Lehmann's bounds on four ¹Σg⁺ levels of Li₃⁷⁺ (line, R = 1.5 bohr)

Two electrons move in the continuum around fixed nuclei: Li(1), Li(2) and Li(3) lie on a line in that order, with spacing R, where R = 1.5. In atomic units Ĥ = h₁ + h₂ + 1/r₁₂, with h = −∇²/2 − 3/r_Li(1) − 3/r_Li(2) − 3/r_Li(3). Energies omit the nuclear repulsion, 2·9/1.5 + 9/3 = 15. The point group is D∞h, of whose rotations about the z axis only multiples of 45° are used to sort the states. In the sector ¹Σg⁺ (totally symmetric), the levels are E₀ ≤ E₁ ≤ …, with each multiplet counted once. Enclose the lowest few together.

Energy bounds are rounded outwards (lower ones and ρ down, upper ones up), and certified gaps are rounded up. Heights above E₀ and their percentages come from the printed bounds.

The states of h below −1.95 are counted by the eigenvalues above 1 of its Birman–Schwinger kernel. Expanding that in 1950 Sturmians, with a bound on the rest, shows that eigenvalue number 27 is at most 0.978, so there are only 26: 6×σg + 4×σu + 3×πu + 2×πg + δg + δu + φu. Gaussian orbitals |i⟩ approximate those, and πu + πg + σg + σu more allow for correlation. Bounds on their residuals prove h ≥ Σ eᵢ|i⟩⟨i| − 1.95(1 − P), where P projects on all 32. These are the main ones used below, with their radius about the centre of charge, their mean inverse distance from each kind of centre (which shows where they sit) and their e:

orbital | √⟨r²⟩ | ⟨1/r_Li(1)⟩ | ⟨1/r_Li(2)⟩ | e
1σg | 0.709 | 0.76 | 2.75 | −8.596
1σu | 1.52 | 1.64 | 0.72 | −7.570
2σg | 1.49 | 1.61 | 1.04 | −7.334
2σu | 1.3 | 0.89 | 1.05 | −4.157
3σg | 1.6 | 0.60 | 1.02 | −3.881
4σg | 2.5 | 0.62 | 0.59 | −3.107

Without repulsion a configuration has its bare energy, the sum of its e. A state with an electron outside P is only known to lie above −8.596 − 1.95 = −10.546, a ceiling on every bound from these orbitals. Bazley's projection restores part of the repulsion: by Cauchy–Schwarz, 1/r₁₂ is at least the operator that is (Q r₁₂ Q)⁻¹ on a set Q of configurations and 0 elsewhere, so that replacement lowers every level.

Alone in Q, a configuration is lifted by 1/⟨r₁₂⟩, which is less than its true ⟨1/r₁₂⟩, while the others stay at their bare energies. The lowest few are:

sector | configuration | bare | ⟨r₁₂⟩ | bare + 1/⟨r₁₂⟩ | ⟨1/r₁₂⟩
¹Σg⁺ | (1σg)² | −8.596 − 8.596 = −17.192 | 0.8744 | −16.05 | 1.65
¹Σg⁺ | 1σg 2σg | −8.596 − 7.334 = −15.930 | 1.470 | −15.25 | 1.05
¹Σg⁺ | (1σu)² | −7.570 − 7.570 = −15.140 | 1.813 | −14.59 | 1.10
¹Σg⁺ | (2σg)² | −7.334 − 7.334 = −14.668 | 1.789 | −14.11 | 1.08
¹Σg⁺ | 1σg 3σg | −8.596 − 3.881 = −12.477 | 1.621 | −11.86 | 0.876
¹Σg⁺ | 1σu 2σu | −7.570 − 4.157 = −11.727 | 1.759 | −11.16 | 0.901
¹Σg⁺ | 1σg 4σg | −8.596 − 3.107 = −11.703 | 2.406 | −11.29 | 0.564

That projection supplies a ρ ≤ Eₙ. Take the lowest n Ritz functions ψ of K correlated Gaussians, with upper bounds λ and residuals r = (Ĥ − λ)ψ. If their matrix of (Ĥ − x)(Ĥ − ρ) has k negative eigenvalues, then at least k levels lie between x and ρ, so Eₙ₋ₖ > x. That is Lehmann's bound. Even with half its kinetic energy, h is certified to stay above −15.1. So with T the electrons' kinetic energy and any s > 0, Ĥ + c ≥ (T + s)/2 for c = 30.2 + s/2. Dividing the product by Ĥ + c gives a weighted bound, in which (ρ + c)μ takes the place of ‖r‖² when x is near λ, for a certified μ ≥ 2⟨r|(T + s)⁻¹|r⟩. For comparison, "one by one" estimates the gap from applying that to single functions from the top down, each taking as its ρ the better of the result for the level above and Bazley's bound on it.

¹Σg⁺ has 7·8/2 (σg⊗σg) + 5·6/2 (σu⊗σu) + 4·5/2 (πu⊗πu) + 3·4/2 (πg⊗πg) + 1·2/2 (δg⊗δg) + 1·2/2 (δu⊗δu) + 1·2/2 (φu⊗φu) = 62 configurations. With Q made from the lowest orbitals:

orbitals | size of Q | E₀ ≥ | E₁ ≥ | E₂ ≥ | E₃ ≥ | E₄ ≥
1 | 1 | −16.049 | −15.930 | −15.140 | −14.668 | −12.477
2 | 2 | −16.039 | −15.930 | −14.668 | −14.574 | −12.477
3 | 4 | −16.019 | −15.066 | −14.505 | −13.554 | −12.477
5 | 5 | −16.014 | −15.065 | −14.505 | −13.554 | −12.477
7 | 10 | −15.989 | −15.034 | −14.494 | −13.505 | −11.813
11 | 18 | −15.986 | −15.016 | −14.482 | −13.479 | −11.808
19 | 25 | −15.983 | −15.013 | −14.481 | −13.475 | −11.806
26 | 43 | −15.977 | −15.004 | −14.477 | −13.460 | −11.785
30 | 50 | −15.964 | −14.993 | −14.475 | −13.453 | −11.781
32 | 62 | −15.952 | −14.961 | −14.465 | −13.431 | −11.761

Take n = 4, ρ = −11.761, s = 10 and c = 35.2. In brackets is each Ritz value's gap to its weighted lower bound, with both rounded outwards:

K | λ₀ | λ₁ | λ₂ | λ₃ | seconds
8 | −15.666 (11.588) | −14.650 (3.512) | −14.133 (3.309) | −12.409 (4.880) | 0.5
16 | −15.812 (0.630) | −14.775 (0.976) | −14.327 (1.236) | −13.122 (2.175) | 0.9
32 | −15.858 (0.161) | −14.837 (0.166) | −14.387 (0.258) | −13.186 (0.644) | 1.9
64 | −15.869 (0.022) | −14.845 (0.027) | −14.399 (0.040) | −13.203 (0.078) | 4.7
128 | −15.8709 (0.0018) | −14.8469 (0.0029) | −14.4011 (0.0033) | −13.2057 (0.0054) | 17
256 | −15.87101 (0.00014) | −14.84711 (0.00018) | −14.40126 (0.00024) | −13.20584 (0.00068) | 63

At K = 256, the certified gaps compare with the estimates from the matrix's diagonal alone:

level | ‖r‖²/(ρ − λ) | unweighted gap | μ(ρ + c)/(ρ − λ) | weighted gap | one by one
E₀ | 0.908/4.11001 ≈ 0.22 | 0.23 | 2.19×10⁻⁵·23.439/4.11001 ≈ 0.00012 | 0.00014 | 0.00044
E₁ | 0.907/3.08611 ≈ 0.29 | 0.30 | 2.20×10⁻⁵·23.439/3.08611 ≈ 0.00017 | 0.00018 | 0.0010
E₂ | 1.11/2.64026 ≈ 0.42 | 0.43 | 2.63×10⁻⁵·23.439/2.64026 ≈ 0.00023 | 0.00024 | 0.00048
E₃ | 1.15/1.44484 ≈ 0.80 | 0.80 | 4.16×10⁻⁵·23.439/1.44484 ≈ 0.00067 | 0.00068 | 0.00067

level | leading configurations (uncertified) | best enclosure | height above E₀
E₀ | (1σg)² 76%, 1σg 2σg 21% | [−15.87115, −15.87101] | —
E₁ | 1σg 2σg 51%, (1σu)² 22% | [−14.84729, −14.84711] | [1.02372, 1.02404] (±0.016%)
E₂ | (1σu)² 41%, (2σg)² 30% | [−14.40150, −14.40126] | [1.46951, 1.46989] (±0.013%)
E₃ | (2σg)² 60%, (1σu)² 34% | [−13.20652, −13.20584] | [2.66449, 2.66531] (±0.015%)